Combining N-representability conditions on a budget: 5 electrons in 6 orbitals of the radical B=[C][SiH3] with its Si–H7 bond stretched to 2.05 Å

The radical CH₄BSi (SMILES B=[C][SiH3]), with its Si–H7 bond stretched from 1.47 to 2.05 Å. Its heavy atoms lie in the xy plane. Bond lengths in Å: B–C 1.36. We keep 5 electrons in 6 localized ROHF/6-31G orbitals of the doublet, and freeze the other 24. Filled in the mean field: 1 = π(B–C), 2 = σ(Si–H7). Half filled: 3 = πz(B–C). Empty: 4 = σ*(Si–H7), 5 = π*(B–C), 6 = πz*(B–C).

H = Σ h_pq E_pq + ½ Σ (pq|rs)(E_pq E_rs − δ_qr E_ps), where E_pq = a_p†a_q + b_p†b_q, and a and b annihilate up and down electrons. Our bounds are for this finite model, defined by these rounded integrals, with h_pq = h_qp, (pq|rs) = (qp|rs) = (rs|pq) and all others zero. Repulsion integrals under 3 were replaced by their mean field. All energies are in millihartree.
h11 = −1540, h22 = −1398, h33 = −1545, h44 = −1108, h55 = −1150, h66 = −1129, h12 = 34, h14 = −43, h15 = 176, h24 = −15, h25 = −7, h36 = 146, h45 = −10
(11|11) = 435, (11|22) = 175, (11|33) = 405, (11|44) = 205, (11|55) = 409, (11|66) = 374, (22|22) = 462, (22|33) = 172, (22|44) = 420, (22|55) = 155, (22|66) = 148, (33|33) = 452, (33|44) = 202, (33|55) = 382, (33|66) = 402, (44|44) = 418, (44|55) = 180, (44|66) = 171, (55|55) = 441, (55|66) = 405, (66|66) = 443
(12|12) = 3, (13|13) = 19, (14|14) = 14, (15|15) = 110, (16|16) = 11, (24|24) = 122, (25|25) = 3, (35|35) = 11, (36|36) = 103, (45|45) = 7, (56|56) = 18
(11|14) = 45, (11|15) = −59, (11|24) = 28, (11|25) = 13, (11|36) = −48, (11|45) = −28, (22|14) = −27, (22|15) = −30, (22|24) = −70, (22|25) = −23, (22|36) = −27, (22|45) = 15, (33|14) = 40, (33|15) = −59, (33|24) = 29, (33|25) = 12, (33|36) = −66, (33|45) = −26, (44|12) = −3, (44|14) = −23, (44|15) = −42, (44|24) = −45, (44|25) = −18, (44|36) = −38, (44|45) = 10, (55|12) = 5, (55|14) = 42, (55|15) = 3, (55|24) = 22, (55|25) = 17, (55|45) = −21, (66|12) = 4, (66|14) = 36, (66|15) = 10, (66|24) = 22, (66|25) = 15, (66|36) = 16, (66|45) = −17
(12|15) = 7, (12|24) = −13, (12|36) = 6, (13|16) = −4, (13|34) = 3, (13|35) = −6, (13|56) = 14, (14|15) = −11, (14|24) = 4, (14|25) = 3, (14|36) = −8, (14|45) = −8, (15|24) = −9, (15|25) = 4, (15|36) = 85, (15|45) = 18, (16|35) = 11, (16|56) = 3, (24|25) = 12, (24|36) = −10, (24|45) = −12, (25|36) = 3, (36|45) = 14

What is the best lower bound on the energy E of the lowest doublet that we can find, if the conditions that we add to P, Q and G may cost 2000 in all? The variational 2-RDM (two-electron reduced density matrix) lower bound, or bootstrap, is a semidefinite program. Its unknowns are the one- and two-body moments (expectation values), and it minimizes ⟨H⟩ under conditions that the true state meets. The moments that it finds, the minimizer, need not be those of any state. They can be taken real, and averaged over spin rotations and the changes of orbitals' signs that leave H unchanged. For an open shell, averaging over rotations makes the program smaller but the bound weaker. We start with the sum rules ⟨N⟩ = 5, ⟨E_pq N⟩ = 5⟨E_pq⟩ and ⟨S²⟩ = ¾, and with ⟨O†O⟩ ≥ 0 for every O that removes two electrons (the P condition), adds two (Q) or moves one (G).

For orbital 1, say, α1 = a1†a1, β1 = b1†b1, α1′ = 1 − α1, n1 = E11, m1 = 2 − n1, q1 = n1 − 1, S1 is its spin, and z1, s1 and d1 project on zero, single and double occupation. A configuration lists the number of electrons in each orbital. The upper bound comes from a trial state, here the lowest doublet eigenvector, at −4750.135. Its main configurations, with their weights rounded down, are 122000 88.6%, 102200 2.7%, 212000 2.0%, 120002 1.8%, 021011 1.7%, 121001 1.5%. Numbers are computed in floating point unless they are called proved. Proved bounds are rounded outwards. Unproved energies and gains can be off by 1 in their last digit, as we round them so that they add up. Working uses the printed numbers, an expectation value given without working uses the unrounded moments, and a 0 may be a small number rounded.

P, Q and G give −4759.563, which leaves a gap of 9.428. We show a few of the moments, rounded, in units of 10⁻⁴. We mostly pick ones that differ a lot from the trial state's, or that a test below depends on.
moment | meaning | trial state | minimizer
d5 | π*(B–C) doubly occupied | 4 | 198
m3 | holes in πz(B–C) | 784 | 5736
n6 | electrons in πz*(B–C) | 771 | 603
q1 | excess electrons in π(B–C) | 41 | 4775
z3 | πz(B–C) empty | 210 | 90
S2·S3 | spin correlation of σ(Si–H7) and πz(B–C) | 1 | −249
E51² | a pair from π(B–C) to π*(B–C) | −29 | −1912
Against the trial state, the minimizer changes the terms of H that move no electrons by −3.42. Among the others, it saves most on moving a pair from π(B–C) to π*(B–C) (−20.71).

Erdahl's T1 condition is ⟨O†O + OO†⟩ ≥ 0 for any sum O of products of three annihilators. The three-body terms cancel. T2 is like T1, but for products of a creator followed by two annihilators. The negative eigenvalues of the whole T1 matrix, over spin orbitals, add up to −2982 in those units, with most weight on products of the orbitals 124 (15%), 336 (10%), 234 (10%) and 135 (8%). Those of T2 add up to −7306, led by 3†24 (10%), 2†23 (8%), 1†24 (7%) and 2†12 (7%).

To find the numbered tests, we scan thousands of simple inequalities at the minimizer, and pick a few that it breaks, favouring short ones with a large estimated gain.

(1) X = α3′ + β3′ − α6 takes integer values, so X(X − 1) ≥ 0.
⟨½X(X − 1)⟩ = ⟨α6 + α3′β3′ − α3′α6 − β3′α6⟩ = 302 + 90 − 302 − 238 = −148, which is impossible. The trial state gives 6.3.

(2) The spin of πz(B–C) can couple to π*(B–C) only while that holds one electron, and S3·S5 is −¾ in a singlet and ¼ in a triplet. So S3·S5 ≤ ¼ s5.
⟨¼ s5 − S3·S5⟩ = ¼(162) − 109 = −68.5, which is impossible. The trial state gives 26.3.

(3) X = m3 − n6, or 2 less the electrons in πz(B–C) and πz*(B–C), takes integer values, so X² ≥ X.
⟨X⟩ = ⟨m3 − n6⟩ = 5736 − 603 = 5133
⟨X²⟩ = ⟨m3 + n6 + 2 z3 + 2 d6 − 2 m3n6⟩ = 5736 + 603 + 2(90) + 2(185) − 2(1079) = 4731
⟨½X(X − 1)⟩ = ½(4731) − ½(5133) = −201, which is impossible. The trial state gives 6.4.

(4) Let T = S2 + S4, the spin of σ(Si–H7) and σ*(Si–H7), and R = S − T. They must couple to spin ½, so T·S = ½(S² + T² − R²) is 0 if T² = 0, and otherwise has these ranges: T² = ¾, −¼ to ¾; T² = 2, −½ to 1. So T² + 3 T·S ≥ 0.
⟨T²⟩ = ⟨¾ s2 + ¾ s4 + 2 S2·S4⟩ = ¾(206) + ¾(19) + 2(0) ≈ 169
⟨T·R⟩ = ⟨S1·S2 + S2·S3 + S2·S5 + S2·S6 + S1·S4 + S3·S4 + S4·S5 + S4·S6⟩ = −182 + (−249) + (−4) + (−1) + (−93) + (−59) + (−9) + 2 = −595
With T·S = T² + T·R, ⟨T² + 3 T·S⟩ = ⟨4 T² + 3 T·R⟩ = 4(169) + 3(−595) = −1109, which is impossible. The trial state gives 886.

Braces limit O to some orbitals. Three sets in braces give the orbitals for each of O's three factors. Doublet or quartet limits O to that spin. We can ask that a few orbitals have a positive reduced density matrix, with only the electron numbers and spins that the other orbitals can complete. Its higher moments are new unknowns, shared with any other condition on those orbitals.
A condition's cost is its number of Lagrange multipliers: one for an equation or inequality, and r(r + 1)/2 for each spin block with r rows, which makes 2034 for P, Q and G. Its least eigenvalue is that of its matrix at the current minimizer, in the moments' units, with a row for each distinct product of operators. Its gain is the rise in the bound when we add it and solve again. A density matrix has a row for each allowed state. Higher moments are chosen to make the least eigenvalue as large as possible, even where kept conditions share them.
These are the candidates, each tried on its own. Some come from the tests. The others are of types drawn at random, with any orbitals picked from many choices for a large estimated gain, at this minimizer or at the one with another candidate added.
condition | cost | least eigenvalue | gain
(a) (3) alone | 1 | – | 0.744
(b) density matrix of {3,6} | 15 | −37 | 0.763
(c) density matrix of {1,2,4} | 104 | −7.4 | 0.991
(d) density matrices of {1,3,5}, {1,3,6} and {2,3,4} | 312 | −11 | 2.679
(e) T1 on {2,4}{1,2,4}{1,4,5,6} | 328 | −96 | 1.190
(f) T1 on {1,5,6}{1,3,4,5}{3,4,5,6} | 796 | −179 | 2.505
(g) doublet T2 on {1,3,5,6}†{1,3}{3,5,6} | 990 | −115 | 1.252
(h) quartet T2 on {1,2,3,4,5} | 1275 | −149 | 2.243

Do the gains add? We try some pairs.
conditions | cost | sum of their gains | gain together
(a) and (d) | 313 | 3.423 | 2.679
(a) and (e) | 329 | 1.934 | 1.498
(b) and (e) | 343 | 1.953 | 1.499
(b) and (f) | 811 | 3.268 | 2.541
(b) and (h) | 1290 | 3.006 | 2.300
(c) and (f) | 900 | 3.496 | 3.098
(c) and (g) | 1094 | 2.243 | 2.151
(d) and (f) | 1108 | 5.184 | 3.637
(d) and (g) | 1302 | 3.931 | 2.817
(d) and (h) | 1587 | 4.922 | 3.561
(e) and (h) | 1603 | 3.433 | 2.556
(g) and (h) | 2265 | 3.495 | 2.903
Of these pairs, (d) and (f) overlap most, by 1.547. No pair gains much more than its parts.

These are all the combinations that fit the budget and leave no room for another candidate.
conditions | cost | sum of their gains | gain together
(a), (b), (c), (d), (e) and (f) | 1556 | 8.872 | 4.646
(a), (b), (c), (d), (e) and (g) | 1750 | 7.619 | 3.946
(a), (b), (c), (d) and (h) | 1707 | 7.420 | 3.860
(a), (b), (c), (e) and (h) | 1723 | 5.931 | 2.719
(a), (b), (c), (f) and (g) | 1906 | 6.255 | 3.718
(a), (b), (d), (e) and (h) | 1931 | 7.619 | 3.872
We keep (a), (b), (c), (d), (e) and (f). Adding up the separate gains would have made the same choice.

The gap is now 4.782. What is still wrong with the minimizer?
moment | meaning | trial state | minimizer
m3 | holes in πz(B–C) | 784 | 5398
q1 | excess electrons in π(B–C) | 41 | 4537
s1 | π(B–C) singly occupied | 9537 | 4967
E42² | a pair from σ(Si–H7) to σ*(Si–H7) | −3327 | −3429
E51² | a pair from π(B–C) to π*(B–C) | −29 | −1676
Against the trial state, the minimizer changes the terms of H that move no electrons by −6.09. Among the others, it saves most on moving a pair from π(B–C) to π*(B–C) (−18.11).

The negative eigenvalues of T1 add up to −1091, led by 135 (12%), 136 (11%), 246 (11%) and 234 (10%). Those of T2 add up to −2366, led by 3†24 (11%), 1†24 (7%), 2†12 (6%) and 2†23 (6%).

T2′ extends T2 by letting each of its two squares add its own single annihilators, on any of the same orbitals, to O.
Leaving out each addition in turn would lose 0.000, 0.000, 0.364, 1.193, 0.342 and 0.868. So the density matrix of {3,6}, for one, could now be dropped. For comparison, P, Q and G would leave 5.870 with all of T1 at a cost of 2695, or 1.769 with all of T2′ at a cost of 30201.

For the member of the multiplet with Sz = S, which S₊ annihilates, instead of the average over rotations, P, Q and G alone would cost 5772 and leave an energy gap of 4.056.

For the conditions that we kept, the Lagrange multipliers write H as a constant plus terms with nonnegative expectation values (a sum-of-squares certificate, too long to print). Rounding them and the trial state, checking in exact arithmetic and rounding the result outwards proves −4754.918 ≤ E ≤ −4750.135.
Evaluating the certificate in the trial state shows where the remaining gap is, rounded so as to add up: 0.993 in P, 0.015 in Q, 1.674 in G, 0.082 in the density matrix of {1,2,4}, 0.589 in the density matrices of {1,3,5}, {1,3,6} and {2,3,4}, 0.266 in T1 on {2,4}{1,2,4}{1,4,5,6} and 1.163 in T1 on {1,5,6}{1,3,4,5}{3,4,5,6}. The other conditions have under 0.001 each.